The first gap of a non-separable three-dimensional optical lattice, without searching the zone

An atom in the infinite continuum has H = −(∂x² + ∂y² + ∂z²) + V, of period 2π in each coordinate, with

V = −1.5 C₁ − C₂ − 1.5 C₃ − 0.4 C₄ − 0.1 C₅
C₁ = cos x
C₂ = cos y
C₃ = cos z
C₄ = cos x cos z
C₅ = cos y cos z

All quantities are dimensionless, and Eₙ(k) is the nth Bloch level. Bound Δ = min E₂(k) − max E₁(k).

Bounds are rounded outwards (lower ones down, upper ones up). Percentages and bounds on Δ come from the printed numbers.

First compare with separable potentials. For factors in [−1, 1], a product falls short of 1 by at most the sum of their shortfalls, and is at most the mean of their squares. Both bounds are exact at the origin:

−1 + cos x + cos z ≤ C₄ ≤ 1/2 + (1/4) cos 2x + (1/4) cos 2z
−1 + cos y + cos z ≤ C₅ ≤ 1/2 + (1/4) cos 2y + (1/4) cos 2z
V ≥ V₋ = −0.25 − 1.5 cos x − 0.1 cos 2x − cos y − 0.025 cos 2y − 1.5 cos z − 0.125 cos 2z
V ≤ V₊ = 0.5 − 1.9 cos x − 1.1 cos y − 2 cos z

Their bands are sums of one-dimensional bands, whose edges are periodic or antiperiodic levels. Leaving out the constants:

axis | V₋: band 1 starts above | V₋: band 2 starts above | V₊: band 1 ends below
x | −0.736 | 0.662 | −0.989
y | −0.384 | 0.601 | −0.415
z | −0.744 | 0.671 | −1.064

So E₁ ≤ 0.5 − 0.989 − 0.415 − 1.064 = −1.968 and, exciting along y, E₂ ≥ −0.25 − 0.736 + 0.601 − 0.744 = −1.129. That proves Δ ≥ 0.839.

Next put walls at x, y, z = ±π. Every Bloch state is allowed by free (Neumann) walls, and every state within hard (Dirichlet) walls obeys any Bloch condition. So at all k, E₂ is at least the second free level N₂, and E₁ at most the first hard level D₁. The box's states separate by parity. Term by term, V ≥ v = −(1.5×1 + 1×1 + 1.5×1 + 0.4×1 + 0.1×1) = −4.5.

The factor cosⁿ(x/2) vanishes on the walls, and has ⟨−∂x²⟩ = n²/(8n − 4) and ⟨cos hx⟩ = n!²/[(n − h)!(n + h)!]. The product with n = 3, 2 and 3 has kinetic energy 9/20 + 1/3 + 9/20, and ⟨C₁⟩ = 3/4, ⟨C₂⟩ = 2/3, ⟨C₃⟩ = 3/4, ⟨C₄⟩ = 9/16 and ⟨C₅⟩ = 1/2. So D₁ ≤ −1.958.

N₂ is the least of the second all-even free level and the other parities' lowest ones.

In large bases of sines and cosines, Ritz's method and a Schur complement, with V ≥ −4.5 on the omitted functions, give:

walls | first function | its energy | lowest level | second level
free | 1 | 0 | [−2.046, −2.045] | [−0.297, −0.296]
free | sin(z/2) | 1 | [−0.486, −0.485] | –
free | sin(y/2) | 0.75 | [−1.01559, −1.01558] | –
free | sin(x/2) | 1 | [−0.522, −0.521] | –
free | sin(y/2) sin(z/2) | 1.725 | [0.497, 0.498] | –
free | sin(x/2) sin(z/2) | 1.9 | [0.874, 0.875] | –
free | sin(x/2) sin(y/2) | 1.75 | [0.506, 0.507] | –
free | sin(x/2) sin(y/2) sin(z/2) | 2.625 | [1.849, 1.850] | –
hard | cos(x/2) cos(y/2) cos(z/2) | −1.375 | [−2.00413, −2.00412] | –

So N₂ ≥ −1.01559, from the sin(y/2) level, D₁ ≤ −2.00412, and Δ ≥ 0.98853. Conversely, E₂ ≤ −1.01558 at k = (0, 1/2, 0) and E₁ ≥ −2.00413 at (1/2, 1/2, 1/2), so Δ ≤ 0.98855. Reflected in the walls, a box's states are Bloch states, and here the walls lose nothing within the precision. Smaller bases, with at least one function for each level, fall short of that upper bound on Δ as follows.

kinetic energy up to | free functions | N₂ ≥ | D₁ ≤ | Δ ≥ | relative shortfall | time
1 | 11 | −3.76 | −1.37 | −2.39 | 342% | 79 ms
2.5 | 35 | −2.04 | −1.37 | −0.67 | 168% | 0.2 s
5 | 78 | −1.17 | −1.98 | 0.81 | 18% | 93 ms
10 | 184 | −1.0165 | −2.0037 | 0.9872 | 0.14% | 90 ms
20 | 471 | −1.01559 | −2.00412 | 0.98853 | 0.0020% | 0.2 s

Moving one pair of walls to 0 and 2π gives N₂ ≥ −2.038 and D₁ ≤ −0.484 for x; N₂ ≥ −2.019 and D₁ ≤ −1 for y; N₂ ≥ −2.039 and D₁ ≤ −0.443 for z. Each of these fails to separate the bands.